Weighted clusters for the mixed-spin (1, 1/2) Heisenberg model on the stacked deltoidal trihexagonal lattice, J = (−0.3, 1, −1, 1, 1)

Spins 1 (A sites) and 1/2 (B and C sites) sit on the infinite stacked deltoidal trihexagonal lattice (identical layers directly above each other). Its 3D cell has six sites (A, B1 to B3, C1, C2), and B1(−1,1,0) is B1 shifted by (−1,1,0) cells. Each cell's 18 bonds form five symmetry classes:
class 1, J₁ = −0.3: A–B1, A–B1(−1,1,0), A–B2, A–B2(−1,0,0), A–B3, A–B3(0,1,0) (in a layer, making sheets)
class 2, J₂ = 1: B1–C1, B1–C2, B2–C1(0,1,0), B2–C2, B3–C1, B3–C2(−1,0,0) (in a layer, making sheets)
class 3, J₃ = −1: B1–B1(0,0,1), B2–B2(0,0,1), B3–B3(0,0,1) (between layers, making chains)
class 4, J₄ = 1: A–A(0,0,1) (between layers, making chains)
class 5, J₅ = 1: C1–C1(0,0,1), C2–C2(0,0,1) (between layers, making chains)
H = Σ J Sᵢ·Sⱼ counts each bond once, with ħ = 1. Bound the ground-state energy per site, e.

Bounds are rounded outwards (lower ones down, upper ones up). Unless stated otherwise, gaps and percentages come from the printed numbers.

Let c₁, c₂, c₃, c₄, c₅ be the means of ⟨S·S⟩ over each class. Then e = −0.3 c₁ + c₂ − 0.5 c₃ + (1/6)c₄ + (1/3)c₅. Adding angular momenta shows −c₁ ≥ −1/2 on a bond, −c₃ ≥ −1/4 on a bond, 2c₄ ≥ −3 on a two-arm star (A, A(0,0,1), A(0,0,−1)) and 3c₂ + c₅ ≥ −3/2 on a four-arm star (C1, B1, B3, B2(0,−1,0), C1(0,0,1)). Multiplying by 0.3, 0.5, 1/12 and 1/3 and summing gives e ≥ −1.0250.

Any state bounds e from above. These repeat a unit along the given cell vectors, perhaps with commuting or disjoint gates on top, so that interval arithmetic can evaluate them on the infinite lattice.
optimized unit | repeated by | e ≤
twelve unentangled spins | (1,0,0) (0,1,0) (0,0,2) | −0.5755
twelve spins with 36 commuting gates exp(−iθSᶻSᶻ), one a bond, in local axes | (1,0,0) (0,1,0) (0,0,2) | −0.7051
one 14-site and one 10-site cluster | (1,0,0) (0,1,2) (0,1,−2) | −0.6709
one 12-site cluster joined by two 4-site and two 2-site gates | (1,0,0) (0,1,0) (0,0,2) | −0.7191

For Anderson's cluster bound, spread one cell's total couplings, −1.8 for c₁, 6 for c₂, −3 for c₃, 1 for c₄ and 2 for c₅, over the matching terms in a cluster, to make an operator W. Averaged over its symmetry copies, ⟨W⟩ = 6e in the ground state, so e ≥ λ/6 for its lowest eigenvalue λ. The weights can be tuned, and other terms added with weights that cancel over equivalent places, since neither changes that average. These are five of 31 clusters tried with tuned weights, each the best trade-off of bound and simplicity in its size range, except II, picked as a weaker contrast:
I, a square with four of its 14 neighbours and two further sites: B1, C1, C1(0,0,1), B1(0,0,1), B3, B2(0,−1,0), B3(0,0,1), B2(0,−1,1), A(0,−1,0), A(0,−1,1)
II, a class-3 bond with eight of its ten neighbours: B1, B1(0,0,1), C1, C2, C1(0,0,1), C2(0,0,1), A, A(0,0,1), A(1,−1,0), A(1,−1,1)
III, a hexagon with five of its 21 neighbours: A, B1, B1(0,0,1), C1(0,0,1), B3(0,0,1), B3, C1, A(0,0,1), B2(0,−1,1), A(0,−1,1), A(1,−1,1)
IV, a square with six of its 14 neighbours and two further sites: B1, C1, C1(0,0,1), B1(0,0,1), C2, C2(0,0,1), B3, B2(0,−1,0), B3(0,0,1), B2(0,−1,1), A(0,−1,0), A(0,−1,1)
V, a square with eight of its 14 neighbours and two further sites: B1, C1, C1(0,0,1), B1(0,0,1), C2, C2(0,0,1), C1(0,0,−1), C1(0,0,2), B3, B2(0,−1,0), B3(0,0,1), B2(0,−1,1), A(0,−1,0), A(0,−1,1)

The table has certified lower bounds on e, with the number of free weights in brackets. The gap is from a row's best bound to the best trial state's energy, relative to that energy's magnitude, 0.7191.
cluster | sites | bonds by class | equal weights | tuned weights | added pair terms | added four-site terms | gap | seconds
I | 10 | 4+6+3+1+1 | −0.8641 | −0.8623 (2) | −0.8601 (5) | −0.8592 (43) | 19% | 0.7
II | 10 | 4+4+1+2+2 | −0.9738 | none free | none free | none free | 35% | 0.1
III | 11 | 8+5+2+1+1 | −0.9308 | −0.8765 (5) | −0.8597 (20) | not run | 20% | 4
IV | 12 | 4+8+3+1+2 | −0.8959 | −0.8560 (4) | −0.8520 (8) | −0.8463 (56) | 18% | 5
V | 14 | 4+8+3+1+4 | −0.9155 | −0.8551 (5) | −0.8401 (14) | not run | 17% | 6
On V, tuned weights close 31% of the gap from −0.9155 and added pair terms 7.6%.

Number the sites of IV from 1 to 12. Each row's terms share its weight evenly.
for | terms | equal weight | mean in a ground state of that W | tuned weight
c₁ | 7–11, 8–11, 9–12, 10–12 | −1.8 | 0.193 | −1.8
c₂ | 1–2, 3–4 | 1.5 | −0.408 | 1.91
c₂ | 1–5, 4–6 | 1.5 | −0.160 | 0.41
c₂ | 2–7, 2–8, 3–9, 3–10 | 3 | −0.384 | 3.68
c₃ | 1–4 | −1 | 0.131 | −0.8
c₃ | 7–9, 8–10 | −2 | 0.143 | −2.2
c₄ | 11–12 | 1 | −1.902 | 1
c₅ | 2–3 | 1 | −0.035 | 1.86
c₅ | 5–6 | 1 | −0.670 | 0.14
Equal weights let c₂ be −0.408 on 1–2 but −0.160 on the equivalent 1–5. Tuning gives these two terms the weights 0.96 and 0.21, and both means become −0.373 in a mixture of the tuned W's lowest states. For total Sᶻ = 0, 1, 2, 3, 4, W's lowest levels are −5.1376, −5.1376, −5.1315, −4.8941, −4.4304, and no other sector goes below the least of them. With these rounded weights, interval Cholesky factorization proves W ≥ −5.1377, so e ≥ −0.8563. The table's −0.8560 comes from a separate certificate, with the weights tuned to seven decimals.

That optimum still tells apart operators that the lattice makes equivalent. Added terms equalize the sets (a) and (b) in turn, each the best of up to four tried, using three of the four further free weights.
set | added terms | mean just before its turn | weight
(a) | S·S on 1–3, 2–4 | 0.023 | −0.1
(a) | S·S on 1–6, 4–5 | −0.041 | −0.57
(a) | S·S on 2–9, 2–10, 3–7, 3–8 | 0.020 | 0.67
(b) | S·S on 1–7, 1–8, 4–9, 4–10 | 0.206 | −0.38
(b) | S·S on 7–8, 9–10 | 0.236 | 0.38
The nine earlier weights are now −1.8, 1.97, 0.39, 3.64, −1.27, −1.73, 1, 2.03, −0.03. With this rounding, W ≥ −5.1125, so e ≥ −0.8521, a gain of 0.0042. With unrounded weights, the two steps bring 74% and 26% of the gain. The table's −0.8520 comes from a separate certificate, with all eight free weights tuned to seven decimals.

The best lower bound is the table's entry for V with added pair terms, whose certificate isn't printed. So −0.8401 ≤ e ≤ −0.7191, which is 0.1436 to 0.2646 below the unentangled state's −0.5755. Diagonalizing 18 sites with periods (1,0,1) (1,−1,−1) (0,0,3) gives an uncertified −0.6035, which the upper bound rules out for the infinite lattice.
uncertified mean | optimum of cluster V | best trial state | difference × coefficient in e
c₁ | 0.2147 | 0.3110 | −0.0289
c₂ | −0.3779 | −0.3318 | 0.0461
c₃ | 0.1020 | 0.0225 | 0.0398
c₄ | −1.8815 | −1.2974 | 0.0974
c₅ | −0.0995 | −0.1995 | −0.0333
The last column adds up to 0.1211, which differs from cluster V's gap of 0.1210 owing to rounding.

Retuning cluster IV, without added terms, at other values of J₁ gives these bounds, beside some of its uncertified means:
J₁ | e ≥ | c₁
−0.9 | −1.0595 | 0.43
−0.7 | −0.9787 | 0.37
−0.5 | −0.9099 | 0.31
−0.1 | −0.8240 | 0.09
0.1 | −0.8244 | −0.10
0.5 | −1.0092 | −0.70
Used as a trial state at another J₁, the original ground state has energy e + (c₁)(J₁ + 0.3), which can't be below that row's bound. Since e ≤ −0.7191, J₁ = 0.1 gives c₁ ≥ (−0.8244 + 0.7191)/0.4 ≥ −0.264.